Local energies of the spin-1 XXZ two-leg ladder

Each cell n ∈ ℤ has spins aₙ and bₙ of length 1 (ħ = 1), and

H = Σₙ [aˣₙaˣₙ₊₁ + aʸₙaʸₙ₊₁ + bˣₙbˣₙ₊₁ + bʸₙbʸₙ₊₁ + 2 (aᶻₙaᶻₙ₊₁ + bᶻₙbᶻₙ₊₁) + 0.5 (aˣₙbˣₙ + aʸₙbʸₙ) + aᶻₙbᶻₙ].

Bound the ground-state energy per cell, e, by Barta's inequality with Jastrow functions.

Bounds are rounded outwards (lower ones down, upper ones and ⟨H⟩ up), but a fraction's decimal after ≈ is rounded to the nearest. Gaps come from the printed bounds.

Turning a₁, b₂, a₃, b₄, … by π about z leaves no positive off-diagonal element. The ground state is then nonnegative, so for any ψ > 0, e is an average of the local energy Hψ/ψ per cell over configurations, and at least its minimum. For spins of length s and z component m, put ψ = φ Π √binomial(2s, s + m). A step from m to m ± 1 then contributes s ∓ m in place of a square root. A pattern lists the sites in the order a₁, b₁, a₂, … and repeats. In patterns, +, 0 and − are m = 1, 0 and −1.

For φ = 1 the local energy is 5 on ++, 0.5 on +0, 2 on +−, −2.5 on 00, −7 on ++−−, −6.25 on +0−+ and −10 on +−−+, and a search of all patterns finds nothing lower than −10.

For φ = Πₙ u^((aᶻₙ)² + (bᶻₙ)²), lowering aᶻₙ and raising aᶻₙ₊₁ multiplies φ by u^(−2aᶻₙ + 2aᶻₙ₊₁ + 2); lowering bᶻₙ and raising bᶻₙ₊₁, by u^(−2bᶻₙ + 2bᶻₙ₊₁ + 2); lowering aᶻₙ and raising bᶻₙ, by u^(−2aᶻₙ + 2bᶻₙ + 2) (with the values before the move).

pattern | local energy | at u = 5/3
++ | 5 | 5.0000
+0 | 1.5 − u² | −1.2778
+− | 3 − u⁻² | 2.6400
00 | −2.5u² | −6.9444
+0−0 | −2.5 − 2u⁻² − u² | −5.9978
+−−+ | −5 − 5u⁻² | −6.8000

Each piece of the local energy depends on at most three consecutive spins, so a configuration is a path through overlapping words, and the lowest is a cycle. The table shows a few, including the lowest from a search of them all, the pattern 00, so e ≥ −125/18 ≈ −6.9444.

For φ = Πₙ u^((aᶻₙ)² + (bᶻₙ)²) v^(aᶻₙbᶻₙ) w^(bᶻₙaᶻₙ₊₁), lowering aᶻₙ and raising aᶻₙ₊₁ multiplies φ by u^(−2aᶻₙ + 2aᶻₙ₊₁ + 2) v^(−bᶻₙ + bᶻₙ₊₁) w^(−bᶻₙ₋₁ + bᶻₙ); lowering bᶻₙ and raising bᶻₙ₊₁, by u^(−2bᶻₙ + 2bᶻₙ₊₁ + 2) v^(−aᶻₙ + aᶻₙ₊₁) w^(−aᶻₙ₊₁ + aᶻₙ₊₂); lowering aᶻₙ and raising bᶻₙ, by u^(−2aᶻₙ + 2bᶻₙ + 2) v^(aᶻₙ − bᶻₙ − 1) w^(−bᶻₙ₋₁ + aᶻₙ₊₁).

pattern | local energy | at u = 11/7, v = 11/8, w = 15/8
++ | 5 | 5.0000
+0 | 2 − 0.5w − u² | −1.4069
+− | 3 − u⁻²vw² | 1.0424
00 | −0.5u²v⁻¹ − 2u² | −5.8367
++−− | −3 − 4u⁻²v⁻²w² | −6.0121
+0−0 | −2 − 2u⁻² − 0.5(w⁻¹ + u²v⁻²w² + u²v²w⁻²) | −6.0365
+−−+ | −5 − u⁻²vw⁻² − 4u⁻²v²w⁻² | −6.0295
+−0+−0 | −2 − (1/3)u⁻²v − (4/3)u⁻²vw − (2/3)(v⁻¹w² + v²w⁻¹) | −5.9544

With words of five spins, the search finds no cycle below the pattern +0−0, so e ≥ −6.0365.

For φ = Πₙ u^((aᶻₙ)² + (bᶻₙ)²) v^(aᶻₙbᶻₙ) w^(aᶻₙaᶻₙ₊₁ + bᶻₙbᶻₙ₊₁) t^(bᶻₙaᶻₙ₊₁), lowering aᶻₙ and raising aᶻₙ₊₁ multiplies φ by u^(−2aᶻₙ + 2aᶻₙ₊₁ + 2) v^(−bᶻₙ + bᶻₙ₊₁) w^(−aᶻₙ₋₁ + aᶻₙ − aᶻₙ₊₁ + aᶻₙ₊₂ − 1) t^(−bᶻₙ₋₁ + bᶻₙ); lowering bᶻₙ and raising bᶻₙ₊₁, by u^(−2bᶻₙ + 2bᶻₙ₊₁ + 2) v^(−aᶻₙ + aᶻₙ₊₁) w^(−bᶻₙ₋₁ + bᶻₙ − bᶻₙ₊₁ + bᶻₙ₊₂ − 1) t^(−aᶻₙ₊₁ + aᶻₙ₊₂); lowering aᶻₙ and raising bᶻₙ, by u^(−2aᶻₙ + 2bᶻₙ + 2) v^(aᶻₙ − bᶻₙ − 1) w^(−aᶻₙ₋₁ + bᶻₙ₋₁ − aᶻₙ₊₁ + bᶻₙ₊₁) t^(−bᶻₙ₋₁ + aᶻₙ₊₁).

pattern | local energy | at u = 10/9, v = 7/9, w = 4/7, t = 10/9
++ | 5 | 5.0000
+0 | 2 − 0.5w⁻²t − u²w⁻¹ | −1.8619
+− | 3 − u⁻²vw⁻⁴t² | −4.2947
00 | −0.5u²v⁻¹ − 2u²w⁻¹ | −5.1146
+0−0 | −2 − 2u⁻²w³ − 0.5(w²t⁻¹ + u²v⁻²w⁻¹t² + u²v²w⁻¹t⁻²) | −5.1831
+−−+ | −5 − u⁻²vw⁴t⁻² − 4u⁻²v²w³t⁻² | −5.35064
+−0+00−0 | −1.25 − u⁻²vw − 0.25(u⁻²vw² + w²t⁻¹ + u²v⁻¹w⁻³t² + u²vwt⁻²) − 0.5(wt⁻¹ + v²wt⁻¹) − 0.0625(u²v⁻¹w⁻²t² + u²v⁻¹w²t⁻²) | −5.2856

With words of seven spins, the search finds no cycle below the pattern +−−+, so e ≥ −5.3507.

A matrix-product state of bond dimension 32 gives e ≤ −5.2850. Each row below optimizes one factor for every product of z components of its type and of even degree. Distances count places in the order above. The factors printed above were simplified, so a row of the same type can do better. A gap is the distance to −5.2850 as a fraction of |e| ≈ 5.2850.

products | factors | e ≥ | gap | some lowest patterns | ⟨H⟩ in ψ | time
one site | 2 | −6.831 | 29% | 00, +−−+ | −1.961 | 0.01 s
pairs, distance ≤ 1 | 4 | −6.030 | 14% | ++−−, +0−0, +−−+ | 0.576 | 0.02 s
pairs, distance ≤ 2 | 6 | −5.345 | 1.1% | +−, +−−+, +−0+00−0 | −4.439 | 0.1 s
pairs, distance ≤ 3 | 8 | −5.337 | 0.98% | +0−0, +−−+, 0+0− | −4.429 | 0.4 s
degree ≤ 4, distance ≤ 1 | 6 | −6.011 | 14% | 00, ++−−, +0−0 | 0.784 | 0.03 s
degree ≤ 4, distance ≤ 2 | 16 | −5.332 | 0.89% | +−, +−−+, ++++−−−− | −4.507 | 0.3 s

So local energies and that state give −5.332 ≤ e ≤ −5.2850. The lower bound comes from the optimized factors of the row “degree ≤ 4, distance ≤ 2”, by a separate certificate that is not printed. For comparison, locally translation-invariant density matrices on six spins give e ≥ −5.2950 (1 s), a gap of 0.0100, which is 4.7 times narrower than the 0.0470 of local energies. Altogether, with those density matrices, −5.2950 ≤ e ≤ −5.2850.